Contact forces on a line: energy bounds for AAB, AAAB, AAAAB and AAAAAB with masses 1 : 1

Particles on a continuous line, at zero total momentum, have H = Σpᵢ²/2mᵢ − Σgᵢⱼ δ(xᵢ − xⱼ), with ħ = 1, masses m_A = 1 and m_B = 1, and couplings g_AA = 1 and g_AB = 4. Like particles are bosons. Bound the bottom E of the spectrum of AAB, AAAB, AAAAB and AAAAAB, and test its stability.

Bounds given as decimals are rounded outwards (lower ones down, upper ones up), and decimal values of ε down. Percentages come from the printed numbers.

Pairs. If the kinetic energy is shared out as Σaᵢⱼpᵢⱼ², with pᵢⱼ conjugate to xᵢ − xⱼ, each attractive pair contributes at least −g²/4a. With μ the reduced mass, the naive a = 1/[2μ(N − 1)], for N particles, drops the pairs' overall motion, and Hall and Post's a = (mᵢ + mⱼ)/(2μΣm) does not. Their optimized version also mixes spectators' momenta into each pᵢⱼ (particles are numbered alphabetically). Percentages are gaps to the best upper bound, relative to its size.
For AAB, the attractive pairs AA and AB get a = (1/2, 1/2) and E ≥ −1/2 + 2 × (−8) = −33/2 (70%), or a = (2/3, 2/3) and E ≥ −3/8 + 2 × (−6) = −99/8 (27%). With p₁₂ = (p₁ − p₂)/2 and p₁₃ = (p₁ − p₃)/2 − (1/6)p₂, the shares can be a = (0.25000, 0.84375), rounded down, and E ≥ −10.482 (7.9%).
For AAAB, the attractive pairs AA and AB get a = (1/3, 1/3) and E ≥ 3 × (−3/4) + 3 × (−12) = −153/4 (121%), or a = (1/2, 1/2) and E ≥ 3 × (−1/2) + 3 × (−8) = −51/2 (47%). With p₁₂ = (p₁ − p₂)/2 and p₁₄ = (p₁ − p₄)/2 − (5/28)(p₂ + p₃), the shares can be a = (0.2117, 0.7410), rounded down, and E ≥ −19.74 (14%).
For AAAAB, the attractive pairs AA and AB get a = (1/4, 1/4) and E ≥ 6 × (−1) + 4 × (−16) = −70 (158%), or a = (2/5, 2/5) and E ≥ 6 × (−5/8) + 4 × (−10) = −175/4 (61%). With p₁₂ = (p₁ − p₂)/2 and p₁₅ = (p₁ − p₅)/2 − (2/11)(p₂ + p₃ + p₄), the shares can be a = (0.1957, 0.6544), rounded down, and E ≥ −32.12 (18%).
For AAAAAB, the attractive pairs AA and AB get a = (1/5, 1/5) and E ≥ 10 × (−5/4) + 5 × (−20) = −225/2 (186%), or a = (1/3, 1/3) and E ≥ 10 × (−3/4) + 5 × (−12) = −135/2 (72%). With p₁₂ = (p₁ − p₂)/2 and p₁₆ = (p₁ − p₆)/2 − (3/16)(p₂ + p₃ + p₄ + p₅), the shares can be a = (0.1759, 0.5925), rounded down, and E ≥ −47.97 (22%).

Orderings. Cut space into the orderings of the particles, and split each contact's g into shares y and y′ for the two orderings that meet there. In one ordering, give the particles numbers u that step up by y from left to right. Completing the squares |∂ᵢΨ + 2mᵢuᵢΨ|², with Σmu shifted to 0, absorbs those shares and leaves the energy ε = −2[Σmu² − (Σmu)²/Σm], so E ≥ min ε. One choice is y = g/2. Another is Barta's, 2mᵢuᵢ = −∂ᵢ ln ψ for ψ = exp(−Σκᵢⱼ|xᵢ − xⱼ|) with κ = μg, and then ε is ψ's local energy. Mirror images are counted together.
For AAB, κ = 1/2 (AA) and 2 (AB).
ordering | ε for y = g/2 | 2mu from ψ | its ε
AAB | −7 | −5/2, −3/2, 4 | −49/4
ABA | −16 | −5/2, 0, 5/2 | −25/4
Halving is limited by ABA, where u = (0, 2, 4) and E ≥ −2[20 − 6²/3] = −16 (65%). Barta's choice is limited by AAB, and gives E ≥ −49/4 (26%).
For AAAB, κ = 1/2 (AA) and 2 (AB).
ordering | ε for y = g/2 | 2mu from ψ | its ε
AAAB | −83/8 | −3, −2, −1, 6 | −25
AABA | −203/8 | −3, −2, 2, 3 | −13
Halving is limited by AABA, where u = (0, 1/2, 5/2, 9/2) and E ≥ −2[107/4 − (15/2)²/4] = −203/8 (46%). Barta's choice is limited by AAAB, and gives E ≥ −25 (44%).
For AAAAB, κ = 1/2 (AA) and 2 (AB).
ordering | ε for y = g/2 | 2mu from ψ | its ε
AAAAB | −73/5 | −7/2, −5/2, −3/2, −1/2, 8 | −85/2
AAABA | −172/5 | −7/2, −5/2, −3/2, 4, 7/2 | −49/2
AABAA | −41 | −7/2, −5/2, 0, 5/2, 7/2 | −37/2
Halving is limited by AABAA, where u = (0, 1/2, 5/2, 9/2, 5) and E ≥ −2[207/4 − (25/2)²/5] = −41 (51%). Barta's choice is limited by AAAAB, and gives E ≥ −85/2 (57%).
For AAAAAB, κ = 1/2 (AA) and 2 (AB).
ordering | ε for y = g/2 | 2mu from ψ | its ε
AAAAAB | −20 | −4, −3, −2, −1, 0, 10 | −65
AAAABA | −44 | −4, −3, −2, −1, 6, 4 | −41
AAABAA | −56 | −4, −3, −2, 2, 3, 4 | −29
Halving is limited by AAABAA, where u = (0, 1/2, 1, 3, 5, 11/2) and E ≥ −2[131/2 − 15²/6] = −56 (42%). Barta's choice is limited by AAAAAB, and gives E ≥ −65 (65%).

Best shares. Maximizing min ε, with y + y′ ≥ g at each contact, is a convex problem, whose solution is rounded here. The last column compares its multipliers with the orderings' probabilities in the best one-term trial state, each rounded so that they add up to 1. For AAB:
ordering | y | ε | probability
AAB | 0.5, 2.43 | −9.827 | 0.637 / 0.587
ABA | 1.57, 1.57 | −9.860 | 0.363 / 0.413
So E ≥ −9.860, and with six decimals in y, E ≥ −9.839 (1.3%, 0.05 s).
For AAAB:
ordering | y | ε | probability
AAAB | 0.5, 0.5, 2.83 | −17.64 | 0.444 / 0.379
AABA | 0.5, 2, 1.17 | −17.70 | 0.556 / 0.621
So E ≥ −17.70, and with six decimals in y, E ≥ −17.67 (2.0%, 0.01 s).
For AAAAB:
ordering | y | ε | probability
AAAAB | 0.5, 0.5, 0.5, 3.22 | −27.72 | 0.327 / 0.261
AAABA | 0.5, 0.5, 2.41, 0.78 | −27.75 | 0.438 / 0.468
AABAA | 0.5, 1.59, 1.59, 0.5 | −27.59 | 0.235 / 0.271
So E ≥ −27.75, and with six decimals in y, E ≥ −27.70 (2.1%, 0.02 s).
For AAAAAB:
ordering | y | ε | probability
AAAAAB | 0.5, 0.5, 0.5, 0.5, 3.59 | −40.12 | 0.249 / 0.192
AAAABA | 0.5, 0.5, 0.5, 2.8, 0.41 | −40.27 | 0.353 / 0.357
AAABAA | 0.5, 0.5, 2, 1.2, 0.5 | −40.11 | 0.398 / 0.451
So E ≥ −40.27, and with six decimals in y, E ≥ −40.17 (2.2%, 0.02 s).

Upper bounds. The state exp(−Σ c × gap between neighbours) is continuous if each rate c depends only on the two groups that the gap separates, and an ordering then has weight Π1/c, as does its mirror image.
For AAB, ψ has c = 5/2 (A|AB) and 4 (B|AA), and the weighted mean of its ε gives E ≤ −115/12. Rates (2.7, 3.8) give −9.684, and a sum of six such terms gives −9.716 (0.4 s).
For AAAB, ψ has c = 3 (A|AAB), 6 (B|AAA) and 5 (AA|AB), and the weighted mean of its ε gives E ≤ −17. Rates (3.3, 5.4, 5.2) give −17.28, and a sum of six such terms gives −17.33 (1.0 s).
For AAAAB, ψ has c = 7/2 (A|AAAB), 8 (B|AAAA), 6 (AA|AAB) and 15/2 (AB|AAA), and the weighted mean of its ε gives E ≤ −53/2. Rates (3.9, 7, 6.4, 7.4) give −27.04, and a sum of six such terms gives −27.12 (0.7 s).
For AAAAAB, ψ has c = 4 (A|AAAAB), 10 (B|AAAAA), 7 (AA|AAAB), 10 (AB|AAAA) and 9 (AAA|AAB), and the weighted mean of its ε gives E ≤ −115/3. Rates (4.5, 8.4, 7.6, 9.6, 9.4) give −39.21, and a sum of six such terms gives −39.32 (2.2 s).

Result. The same method bounds the fragments, whose energies are the break-up thresholds. For AAB, −9.839 ≤ E ≤ −9.716. The thresholds obey E(AB) ≥ −4 and E(AA) ≥ −1/4, so AAB is stable by at least 5.7. For AAAB, −17.67 ≤ E ≤ −17.33. The thresholds obey E(AAB) ≥ −9.84, E(AB) + E(AA) ≥ −4.25 and E(AAA) ≥ −1.00, so AAAB is stable by at least 7.4. For AAAAB, −27.70 ≤ E ≤ −27.12. The thresholds obey E(AAAB) ≥ −17.67, E(AAB) + E(AA) ≥ −10.09, E(AAA) + E(AB) ≥ −5.00 and E(AAAA) ≥ −2.50, so AAAAB is stable by at least 9.4. For AAAAAB, −40.17 ≤ E ≤ −39.32. The thresholds obey E(AAAAB) ≥ −27.70, E(AAAB) + E(AA) ≥ −17.92, E(AAB) + E(AAA) ≥ −10.84 and E(AAAA) + E(AB) ≥ −6.50, and the rest are no lower than the last, so AAAAAB is stable by at least 11.